Weighted clusters for the spin-1/2 J–Q model on the pendant-spin PtS net, J = (1, 1, 1), Q = 1

Spins 1/2 sit on the infinite PtS net with one extra site hanging from every site. Its 3D cell has eight sites (A1, A2, B1, B2, C1, C2, D1, D2), and B1(0,1,0) is B1 shifted by (0,1,0) cells. Each cell's twelve bonds form three symmetry classes:
class 1, J₁ = 1: A1–B1, A1–B1(0,1,0), A1–B2, A1–B2(0,1,0), A2–B1, A2–B1(1,0,0), A2–B2(0,0,−1), A2–B2(1,0,−1) (making a connected net)
class 2, J₂ = 1: A1–C2, A2–C1 (to the pendant sites, making dimers)
class 3, J₃ = 1: B1–D1, B2–D2 (to the pendant sites, making dimers)
H = Σ J Sᵢ·Sⱼ − Q Σ R counts each bond once, with Q = 1 and ħ = 1. Each cell has a term R on the rings A1–B1(0,1,0)–A1(0,1,0)–B2(0,1,0) and A2–B1(1,0,0)–A2(1,0,0)–B2(1,0,−1). On a ring 1–2–3–4, R = Π₁₂Π₃₄ + Π₁₄Π₂₃, with the singlet projector Πᵢⱼ = 1/4 − Sᵢ·Sⱼ. Bound the ground-state energy per site, e.

Bounds are rounded outwards (lower ones down, upper ones up). Unless stated otherwise, gaps and percentages come from the printed numbers.

Let c₁, c₂, c₃ be the means of ⟨S·S⟩ over each class and r that of ⟨R⟩ over the rings. Then e = c₁ + 0.25 c₂ + 0.25 c₃ − 0.25 r. One bond has S·S = −3/4, 1/4 at total spin 0, 1, with levels −0.75, 0.25. R lies between 0 and 3/2. Term by term, e ≥ −(3/2) × 0.75 − (1/4) × 1.5 = −1.5000.

Any state bounds e from above. These repeat a unit along the given cell vectors, perhaps with commuting or disjoint gates on top, so that interval arithmetic can evaluate them on the infinite lattice.
optimized unit | repeated by | e ≤
eight unentangled spins | (1,0,0) (0,1,0) (0,0,1) | −0.5 + 10⁻⁶
one 16-site cluster | (1,1,0) (1,−1,0) (0,0,1) | −0.6098
one 16-site cluster joined by two 4-site gates | (1,1,0) (1,−1,0) (0,0,1) | −0.6498

For Anderson's cluster bound, spread one cell's total couplings, 8 for c₁, 2 for c₂, 2 for c₃ and −2 for r, over the matching terms in a cluster, to make an operator W. Averaged over its symmetry copies, ⟨W⟩ = 8e in the ground state, so e ≥ λ/8 for its lowest eigenvalue λ. The weights can be tuned, and other terms added with weights that cancel over equivalent places, since neither changes that average. These are five of 34 clusters tried with tuned weights, each the best trade-off of bound and simplicity in its size range, except IV, picked as a weaker contrast:
I, a class-1 bond with six of its eight neighbours: A1, B1, B2, A1(0,−1,0), C2, D1, A2, A2(−1,0,0)
II, a class-1 bond with its eight neighbours: A1, B1, B2, A1(0,−1,0), C2, D1, B1(0,1,0), B2(0,1,0), A2, A2(−1,0,0)
III, a class-1 bond with its eight neighbours and three further sites: A1, B1, B2, A1(0,−1,0), C2, D1, B1(0,1,0), B2(0,1,0), A2, A2(−1,0,0), B2(0,0,−1), A1(0,1,0), D1(0,1,0)
IV, B1 with four of its five neighbours and eight further sites: B1, A1, A2, A1(0,−1,0), A2(−1,0,0), B2, B2(0,0,−1), D2, D2(0,0,−1), C1, C2, C1(−1,0,0), C2(0,−1,0)
V, B1 with its five neighbours and ten further sites: B1, D1, A1, A2, A1(0,−1,0), A2(−1,0,0), B2, B2(0,0,−1), C1, C2, C1(−1,0,0), C2(0,−1,0), B1(1,0,0), B1(−1,0,0), B1(0,1,0), B1(0,−1,0)

The table has certified lower bounds on e, with the number of free weights in brackets. The gap is from a row's best bound to the best trial state's energy, relative to 0.6186, that state's depth below the infinite-temperature energy −0.03125.
cluster | sites | bonds by class | equal weights | tuned weights | added pair terms | added four-site terms | gap | seconds
I | 8 | 6+1+1 | −0.8442 | −0.7622 (4) | −0.7479 (9) | −0.7451 (45) | 15% | 0.4
II | 10 | 8+1+1 | −0.8031 | −0.7273 (6) | −0.7237 (17) | −0.7208 (105) | 11% | 4
III | 13 | 12+1+2 | −0.8523 | −0.7150 (12) | −0.6966 (38) | not run | 7.6% | 10
IV | 13 | 8+4+2 | −0.8127 | −0.7964 (1) | −0.7956 (2) | −0.7941 (10) | 23% | 0.8
V | 16 | 12+4+1 | −0.7644 | −0.7108 (2) | −0.7019 (4) | not run | 8.4% | 23
On III, tuned weights close 68% of the gap from −0.8523 and added pair terms 9.1%. The 10 sites of II beat the 13 of IV by 0.0733.

Number the sites of III from 1 to 13. Each row's terms share its weight evenly.
for | terms | equal weight | mean in a ground state of that W | tuned weight
c₁ | 1–2 | 2/3 | −0.191 | 2.68
c₁ | 1–3 | 2/3 | −0.189 | 0.99
c₁ | 1–7 | 2/3 | −0.252 | 1.57
c₁ | 1–8 | 2/3 | −0.227 | 1.41
c₁ | 2–4 | 2/3 | −0.205 | 0.8
c₁ | 2–9, 2–10 | 4/3 | −0.405 | 2.34
c₁ | 3–4 | 2/3 | −0.670 | −0.73
c₁ | 7–12 | 2/3 | −0.305 | −0.17
c₁ | 8–12 | 2/3 | −0.632 | −0.24
c₁ | 9–11, 10–11 | 4/3 | −0.499 | −0.65
c₂ | 1–5 | 2 | −0.563 | 2
c₃ | 2–6 | 1 | −0.274 | 1.78
c₃ | 7–13 | 1 | −0.579 | 0.22
r | 4–2–1–3 | −2/3 | 0.684 | −1.01
r | 1–7–12–8 | −2/3 | 0.831 | −0.48
r | 10–2–9–11 | −2/3 | 1.266 | −0.51
Equal weights let c₁ be −0.670 on 3–4 but −0.189 on the equivalent 1–3. Tuning gives these two terms the weights −0.73 and 0.99, and both means become −0.337 in a mixture of the tuned W's lowest states. For total Sᶻ = 1/2, 3/2, 5/2, 7/2, 9/2, W's lowest levels are −5.7217, −5.7217, −5.5843, −5.3526, −5.0001, and no other sector goes below the least of them. With these rounded weights, interval Cholesky factorization proves W ≥ −5.7218, so e ≥ −0.7153. The table's −0.7150 comes from a separate certificate, with the weights tuned to seven decimals.

That optimum still tells apart operators that the lattice makes equivalent. Added terms equalize the sets (a), (b) and (c) in turn, each the best of up to four tried, using seven of the 26 further free weights.
set | added terms | mean just before its turn | weight
(a) | S·S on 1–11 | −0.165 | 0.52
(a) | S·S on 3–9, 3–10 | −0.307 | −0.38
(a) | S·S on 4–11 | −0.283 | −0.14
(b) | S·S on 2–12 | −0.168 | 0.65
(b) | S·S on 3–12 | −0.311 | −0.15
(b) | S·S on 4–7 | −0.267 | −0.23
(b) | S·S on 4–8 | −0.294 | −0.27
(c) | S·S on 1–4 | 0.203 | −0.42
(c) | S·S on 1–12 | 0.203 | −0.28
(c) | S·S on 9–10 | 0.250 | 0.7
The 16 earlier weights are now 2.92, 1.07, 1.2, 1.16, 1.07, 2.85, −0.67, −0.45, −0.48, −0.67, 2, 1.93, 0.07, −0.82, −0.66, −0.52. With this rounding, W ≥ −5.6164, so e ≥ −0.7021, a gain of 0.0132. With unrounded weights, the three steps bring 45%, 30% and 25% of the gain. The table's −0.6966 comes from a separate certificate, with all 38 free weights tuned to seven decimals.

The best lower bound is the table's entry for III with added pair terms, whose certificate isn't printed. So −0.6966 ≤ e ≤ −0.6498, which is 0.1498 to 0.1966 below the unentangled state's −0.5. Diagonalizing 16 sites with periods (1,1,0) (1,−1,0) (0,0,1) gives an uncertified −0.6901.
uncertified mean | optimum of cluster III | best trial state | difference × coefficient in e
c₁ | −0.3285 | −0.3018 | 0.0267
c₂ | −0.3615 | −0.3535 | 0.0020
c₃ | −0.3518 | −0.3535 | −0.0004
r | 0.7591 | 0.6852 | 0.0185
The last column adds up to 0.0468, which is cluster III's gap.

Retuning cluster III, without added terms, at other values of Q gives these bounds, beside its uncertified means:
Q | e ≥ | c₁ | c₂ | c₃ | r
0.25 | −0.5778 | −0.31 | −0.45 | −0.45 | 0.67
0.5 | −0.6212 | −0.32 | −0.42 | −0.42 | 0.72
0.75 | −0.6671 | −0.33 | −0.39 | −0.39 | 0.75
1.25 | −0.7644 | −0.34 | −0.35 | −0.35 | 0.80
1.5 | −0.8149 | −0.34 | −0.33 | −0.33 | 0.82
2 | −0.9186 | −0.35 | −0.30 | −0.30 | 0.84
Used as a trial state at another Q, the original ground state has energy e + (−0.25 r)(Q − 1), which can't be below that row's bound. Since e ≤ −0.6498, Q = 2 gives r ≤ (−0.9186 + 0.6498)/(−0.25) ≤ 1.076 and Q = 0.25 gives r ≥ (−0.5778 + 0.6498)/0.1875 ≥ 0.384.